A particle in a convex hexagon

The vertices are A(0, 0), B(4, 0), C(5, 4), D(4, 5), E(3, 5) and F(0, 2). Bound the lowest eigenvalue λ of the continuum −∇² with hard walls.

Bounds are rounded outwards (lower ones down, upper ones up), and mean energies are rounded up. Gaps and errors come from the printed bounds.

Each side has a linear function d that vanishes on it, and a point's distance from it is d/|∇d|.

side | function | length | value at (5/2, 2) | length/distance
AB | d₁ = y | 4 | 2 | 2
BC | d₂ = y + 16 − 4x | √17 | 8 | 17/8
CD | d₃ = 9 − x − y | √2 | 9/2 | 4/9
DE | d₄ = 5 − y | 1 | 3 | 1/3
EF | d₅ = x + 2 − y | 3√2 | 5/2 | 12/5
FA | d₆ = x | 2 | 5/2 | 4/5

The area is S = 18, the perimeter P = 16.780, and the last column adds up to Q = 8.1028. As 3d₁ + d₂ + 4d₅ = 24, the inradius is R ≤ 24/(3 + √17 + 4√2) ≤ 1.878. With j = 2.4048255… the first zero of J₀, the classical inequalities for convex regions give:

name | inequality | bound
Hersch | λ ≥ (π/2R)² | 0.6995
Makai | λ ≥ (πP/4S)² | 0.5360
Faber–Krahn | λ ≥ πj²/S | 1.009
Pólya–Szegő | λ ≤ j²Q/2S | 1.302
Pólya | λ ≤ (πP/2S)² | 2.145

Next, |∇ψ|² = (7/9)(∂xψ)² + (2/27)(∂xψ + 3∂yψ)² + (1/27)(2∂xψ − 3∂yψ)². The longest chords in these directions are (9/2)×(1, 0) (between F and (9/2, 2)), (5/3)×(1, 3) (between E and (4/3, 0)) and (6/5)×(2, −3) (between B and (8/5, 18/5)). On a chord t×v, the squared derivative along v costs at least π²/t², so λ ≥ π²(28/729 + 2/75 + 25/972) ≥ 0.8961.

Barta's bound is the infimum of −∇²φ/φ for a positive φ. With φ = d₁^0.8 d₂^0.65 d₃^0.5 d₄^0.35 d₅^0.65 d₆^0.35 that ratio is

0.16/d₁² + 3.8675/d₂² + 0.5/d₃² + 0.2275/d₄² + 0.455/d₅² + 0.2275/d₆² − 1.04/(d₁d₂) + 0.8/(d₁d₃) + 0.56/(d₁d₄) + 1.04/(d₁d₅) − 1.95/(d₂d₃) + 0.455/(d₂d₄) + 4.225/(d₂d₅) + 1.82/(d₂d₆) − 0.35/(d₃d₄) + 0.35/(d₃d₆) − 0.455/(d₄d₅) − 0.455/(d₅d₆).

Exact Bernstein coefficients on 21 triangles show it to be at least 0.715. At (2.7, 2.2), where d = (2.2, 7.4, 4.1, 2.8, 2.5, 2.7), it is 0.7171. This bound is below Faber–Krahn's.

Crouzeix–Raviart elements prove λ₂ ≥ 2.30, so Temple's bound is mean − variance/(2.30 − mean). The trial states are d₁d₂d₃d₄d₅d₆ times a polynomial. The mean energy and variance below belong to the polynomial that is best for Temple, and Rayleigh's upper bound has its own.

degree | terms | mean | variance | Temple | Rayleigh | gap/Rayleigh | time
0 | 1 | 1.341 | 0.631 | 0.683 | 1.341 | 49% | 6 ms
1 | 3 | 1.215 | 0.201 | 1.029 | 1.205 | 15% | 6 ms
2 | 6 | 1.2033 | 0.154 | 1.062 | 1.192 | 11% | 7 ms
4 | 15 | 1.2128 | 0.1194 | 1.102 | 1.183 | 6.8% | 10 ms
6 | 28 | 1.208 | 0.0954 | 1.120 | 1.181 | 5.2% | 20 ms
8 | 45 | 1.2032 | 0.0767 | 1.133 | 1.17956 | 3.9% | 50 ms

Lehmann–Goerisch with 591 quintic finite-element functions gives 1.179147 ≤ λ ≤ 1.179150. Measured from the latter, Temple's error at degree 8 is about 110 times Rayleigh's. At F, with 135.0°, ψ grows as r^1.33, but these polynomials as r².